Local energies for Rydberg atoms with blockade on a wheel with six spokes

The bonds ⟨ij⟩ are 1–2, 1–6, 1–7, 2–3, 2–7, 3–4, 3–7, 4–5, 4–7, 5–6, 5–7, 6–7. Each atom is 0 or 1 (excited, at energy δ), and bonded atoms are never both excited. Each allowed flip has amplitude −g. Enclose the lowest eigenvalue E₀ for
  (a) g = 3; δ = 4
  (b) g = 2; δ = −3 on site 7 and −1 elsewhere
  (c) g = 1; δ = 0

Bounds are rounded outwards (lower ones down, upper ones up). Percentages come from the rounded numbers as printed.

(a) No off-diagonal element is positive, so by Perron–Frobenius some ground state is nonnegative and has every symmetry. Up to the site permutations (1 2 3 4 5 6) and (1 3)(4 6), the amplitudes (with their weights) are ψ₁ on 0000000 (1), ψ₂ on 1000000 (6), ψ₃ on 0000001 (1), ψ₄ on 1010000 (6), ψ₅ on 1001000 (3), ψ₆ on 1010100 (2). The weight w counts the configurations that share an amplitude. H is symmetric for the squared norm Σ wψ², and ⟨H⟩ = Σ wψ(Hψ)/Σ wψ². On the amplitudes, H acts as
  (Hψ)₁ = −18ψ₂ − 3ψ₃
  (Hψ)₂ = −3ψ₁ + 4ψ₂ − 6ψ₄ − 3ψ₅
  (Hψ)₃ = −3ψ₁ + 4ψ₃
  (Hψ)₄ = −6ψ₂ + 8ψ₄ − 3ψ₆
  (Hψ)₅ = −6ψ₂ + 8ψ₅
  (Hψ)₆ = −9ψ₄ + 12ψ₆
The row sums are −21, −8, 1, −1, 2, 3, so E₀ ≥ −21 (Gershgorin).

For any positive ψ, the lowest level is a weighted average of the entry-by-entry ratios Hψ/ψ, as the overlap of ψ with that nonnegative ground state shows. So the least ratio is a lower bound (Barta), while ⟨H⟩ is an upper bound. ψ = (5, 2, 2, 1, 1, 1) gives Hψ = (−42, −16, −7, −7, −4, 3), with ratios −8.4, −8, −3.5, −7, −4, 3. The least gives E₀ ≥ −42/5 = −8.4, and ⟨H⟩ = (−210 − 192 − 14 − 42 − 12 + 6)/(25 + 24 + 4 + 6 + 3 + 2) = −29/4 = −7.25.

ψ = (15, 6, 4, 3, 3, 2) gives Hψ = (−120, −48, −29, −18, −12, −3), with ratios −8, −8, −7.25, −6, −4, −1.5. The least gives E₀ ≥ −8, and ⟨H⟩ = (−1800 − 1728 − 116 − 324 − 108 − 12)/(225 + 216 + 16 + 54 + 27 + 8) = −292/39 ≤ −7.4871.

ψ = (87, 33, 23, 14, 13, 7) gives Hψ = (−663, −252, −169, −107, −94, −42), with ratios of about −7.62, −7.64, −7.35, −7.64, −7.23, −6. The least gives E₀ ≥ −107/14 ≥ −7.6429, and ⟨H⟩ = (−57681 − 49896 − 3887 − 8988 − 3666 − 588)/(7569 + 6534 + 529 + 1176 + 507 + 98) ≤ −7.5980.

Hence −7.6429 ≤ E₀ ≤ −7.5980, a gap of 0.59% of the trial energy's depth below the best unsymmetrized configuration (at 0). Numerically (uncertified) E₀ ≈ −7.5993, so the lower bound has 97% of the slack.

(b) Now
  (Hψ)₁ = −12ψ₂ − 2ψ₃
  (Hψ)₂ = −2ψ₁ − ψ₂ − 4ψ₄ − 2ψ₅
  (Hψ)₃ = −2ψ₁ − 3ψ₃
  (Hψ)₄ = −4ψ₂ − 2ψ₄ − 2ψ₆
  (Hψ)₅ = −4ψ₂ − 2ψ₅
  (Hψ)₆ = −6ψ₄ − 3ψ₆
The row sums are −14, −9, −5, −8, −6, −9, so E₀ ≥ −14.

ψ = (6, 4, 2, 3, 3, 3) gives Hψ = (−52, −34, −18, −28, −22, −27), with ratios of about −8.67, −8.5, −9, −9.33, −7.33, −9. The least gives E₀ ≥ −28/3 ≥ −9.3334, and ⟨H⟩ = (−312 − 816 − 36 − 504 − 198 − 162)/(36 + 96 + 4 + 54 + 27 + 18) = −2028/235 ≤ −8.6297.

ψ = (15, 10, 6, 9, 6, 10) gives Hψ = (−132, −88, −48, −78, −52, −84), with ratios of about −8.8, −8.8, −8, −8.67, −8.67, −8.4. The least gives E₀ ≥ −44/5 = −8.8, and ⟨H⟩ = (−1980 − 5280 − 288 − 4212 − 936 − 1680)/(225 + 600 + 36 + 486 + 108 + 200) ≤ −8.6864.

ψ = (83, 55, 30, 48, 33, 51) gives Hψ = (−720, −479, −256, −418, −286, −441), with ratios of about −8.67, −8.71, −8.53, −8.71, −8.67, −8.65. The least gives E₀ ≥ −479/55 ≥ −8.7091, and ⟨H⟩ = (−59760 − 158070 − 7680 − 120384 − 28314 − 44982)/(6889 + 18150 + 900 + 13824 + 3267 + 5202) ≤ −8.6911.

Hence −8.7091 ≤ E₀ ≤ −8.6911, a gap of 0.32% of the trial energy's depth below the best unsymmetrized configuration (at −3). Numerically E₀ ≈ −8.6913, so the lower bound has 99% of the slack.

(c) Now
  (Hψ)₁ = −6ψ₂ − ψ₃
  (Hψ)₂ = −ψ₁ − 2ψ₄ − ψ₅
  (Hψ)₃ = −ψ₁
  (Hψ)₄ = −2ψ₂ − ψ₆
  (Hψ)₅ = −2ψ₂
  (Hψ)₆ = −3ψ₄
The row sums are −7, −4, −1, −3, −2, −3, so E₀ ≥ −7.

ψ = (5, 3, 2, 2, 2, 2) gives Hψ = (−20, −11, −5, −8, −6, −6), with ratios of about −4, −3.67, −2.5, −4, −3, −3. The least gives E₀ ≥ −4, and ⟨H⟩ = (−100 − 198 − 10 − 96 − 36 − 24)/(25 + 54 + 4 + 24 + 12 + 8) = −464/127 ≤ −3.6535.

ψ = (19, 11, 6, 8, 6, 7) gives Hψ = (−72, −41, −19, −29, −22, −24), with ratios of about −3.79, −3.73, −3.17, −3.625, −3.67, −3.43. The least gives E₀ ≥ −72/19 ≥ −3.7895, and ⟨H⟩ = (−1368 − 2706 − 114 − 1392 − 396 − 336)/(361 + 726 + 36 + 384 + 108 + 98) = −2104/571 ≤ −3.6847.

ψ = (81, 46, 22, 32, 25, 26) gives Hψ = (−298, −170, −81, −118, −92, −96), with ratios of about −3.68, −3.70, −3.68, −3.69, −3.68, −3.69. The least gives E₀ ≥ −85/23 ≥ −3.6957, and ⟨H⟩ = (−24138 − 46920 − 1782 − 22656 − 6900 − 4992)/(6561 + 12696 + 484 + 6144 + 1875 + 1352) = −8949/2426 ≤ −3.6887.

Hence −3.6957 ≤ E₀ ≤ −3.6887, a gap of 0.19% of the trial energy's depth below the best unsymmetrized configuration (at 0). Numerically E₀ ≈ −3.68880, so the lower bound has 99% of the slack.